Finite-size gap criteria for a spin-1 chain with a polarized valence bond

On an infinite chain with the spin-1 states |+⟩, |0⟩, |−⟩, Ω has amplitudes ⋯A(s₁)A(s₂)⋯, where
A(+) = [[0,4], [0,0]]
A(0) = [[1,0], [0,−3]]
A(−) = [[0,0], [−1,0]]
In H = Σhᵢ, each h projects 2 adjacent sites on the kernel of their density matrix in Ω. Bound the bulk gap Δ.

All bounds are rounded outwards (lower ones down, upper ones up). The percentage width comes from the printed bounds, as does the percentage after “at least”, which is rounded down.

The entries of A(s₁)A(s₂) give the 2-site states that occur in Ω:
(1,1): −4|+−⟩ + |00⟩
(1,2): −12|+0⟩ + 4|0+⟩
(2,1): 3|0−⟩ − |−0⟩
(2,2): 9|00⟩ − 4|−+⟩
They span 4 of 9 dimensions. Products of length 2 span all 2×2 matrices and 3 sites have exactly 4 zero-energy states. So on any longer stretch those differ only by their end indices, and Ω is the infinite chain's only one. The range of h is the orthogonal complement, spanned by these orthogonal vectors (squared norms in brackets):
φ₁ = |++⟩ (1)
φ₂ = |−−⟩ (1)
φ₃ = |+0⟩ + 3|0+⟩ (10)
φ₄ = |+−⟩ + 4|00⟩ + 9|−+⟩ (98)
φ₅ = |0−⟩ + 3|−0⟩ (10)

H² is H plus anticommutators, and only those of overlapping terms can be negative. Projectors obey {h₁,h₂} ≥ −c(h₁ + h₂), where c² is the largest eigenvalue x < 1 of h₁h₂. Its distinct blocks with such an x above 0, with the inner products of the unnormalized vectors:
φ₁|0⟩, φ₃|+⟩ against |0⟩φ₁, |+⟩φ₃: [[0,1], [3,3]]; (100x − 9)(x − 1) = 0; x = 9/100
φ₁|−⟩, φ₃|0⟩, φ₄|+⟩ against |−⟩φ₁, |0⟩φ₃, |+⟩φ₄: [[0,0,1], [0,3,4], [9,12,9]]; (9604x − 81)(100x − 9)(x − 1) = 0; x = 9/100
φ₃|−⟩, φ₄|0⟩, φ₅|+⟩ against |−⟩φ₃, |0⟩φ₄, |+⟩φ₅: [[0,3,1], [9,16,3], [9,9,0]]; x = 0.0302
So c ≤ 0.3: H² ≥ (1 − 2c)H gives Δ ≥ 2/5.

Finite-size criteria. Let εₘ be the least nonzero level of m consecutive terms. Here ε₅ ≥ 0.5298, so for weights wⱼ the translates of (Σwⱼhⱼ)² sum to at least ε₅(Σwⱼ)²H/5, by Cauchy–Schwarz. That sum counts the products of terms n apart with weight qₙ = Σwⱼwⱼ₊ₙ. Compared with q₁H², it lacks only products of commuting terms, which are ≥ 0, and h² = h bounds its excess.
Knabe's flat weights: w = (1, 1, 1, 1, 1), q = (5, 4, 3, 2, 1), so 4H² + H ≥ (5²/5)·0.5298H, and Δ ≥ 0.412.
Gosset and Mozgunov's j(m + 1 − j): w = (5, 8, 9, 8, 5), q = (259, 224, 154, 80, 25), so 224H² + 35H ≥ (35²/5)·0.5298H, and Δ ≥ 0.423.

The transfer map E(X) = ΣA(s)XA(s)ᵀ is [[1,16], [1,9]] on X₁₁,X₂₂ and −3 on X₁₂ (likewise transposed). From (x + 3)²(x² − 10x − 7) = 0 its top eigenvalue is λ = 5 + 4√2, with left eigenvector L = diag(1, 9.657) and right R = diag(1, 0.6036). The next in modulus is −3, so the correlation length is 0.789.

Upper bound. Superpose, with phases zˣ = e^(ikx), the states in which site x has B in place of A, where B(+) = 0, B(0) = e₁₂, B(−) = −e₂₂ in matrix units eᵢⱼ. A term of H feels only the copies with B under it, and each φ with N ≠ 0 contributes (from unrounded λ, L and R, here and below):
φ | N = ⟨φ|BA + zAB⟩ | tr(N†LNR)/‖φ‖²
φ₂ | e₂₁ | 9.657
φ₄ | −12e₁₂ | 0.8869
φ₅ | −e₁₁ + 9e₂₂ | 47.31
The sum 57.85, over λ²tr(LR) = 775.5, is the energy per site: 0.07460 at k = π. Copies 0,1,2,3 sites apart overlap by 0.0884, −0.0249, 0.00700, −0.00197, and the Fourier sum of all overlaps is the squared norm per site, 0.1577. So Δ ≤ 0.474. The single mode Σₓe^(ikx)(Oₓ − ⟨O⟩)Ω with O = |+⟩⟨0| and k = π gives 0.551. Optimizing B on 1, 2, 3, 4, 5 sites (8, 24, 72, 216, 648 parameters, 2 s) gives Δ ≤ 0.4732, 0.46968, 0.46959, 0.46959, 0.46959 at k = π.

The lower bounds from each length follow. A semidefinite program also finds a γ for which H² − γH splits into positive m-term pieces and positive distant products, so Δ ≥ γ.
m | largest matrix | εₘ ≥ | Knabe | Gosset–Mozgunov | unknowns in the program | γ | seconds
2 | 7 | 7/10 | 2/5 | 2/5 | 5 | 0.401 | 0.02
3 | 19 | 0.5997 | 0.399 | 0.416 | 59 | 0.4644 | 0.06
4 | 51 | 0.5546 | 0.406 | 0.422 | 525 | 0.46910 | 0.2
5 | 141 | 0.5298 | 0.412 | 0.423 | – | not run | 0.04
6 | 393 | 0.5146 | 0.417 | 0.422 | – | not run | 0.3

So 0.46910 ≤ Δ ≤ 0.46959, a width of 0.10% of the upper bound. The level ε₆ exceeds Δ by at least 9.5%.

Multiplying A(0) by t and rebuilding h gives these brackets, from γ on 4 terms and B on 4 sites:
t | correlation length | Δ
1/3 | 3.60 | 0.0179 to 0.0206
1/2 | 1.60 | 0.133 to 0.135
1 | 0.789 | 0.469 to 0.470
2 | 0.899 | 0.405 to 0.406
3 | 0.908 | 0.401 to 0.402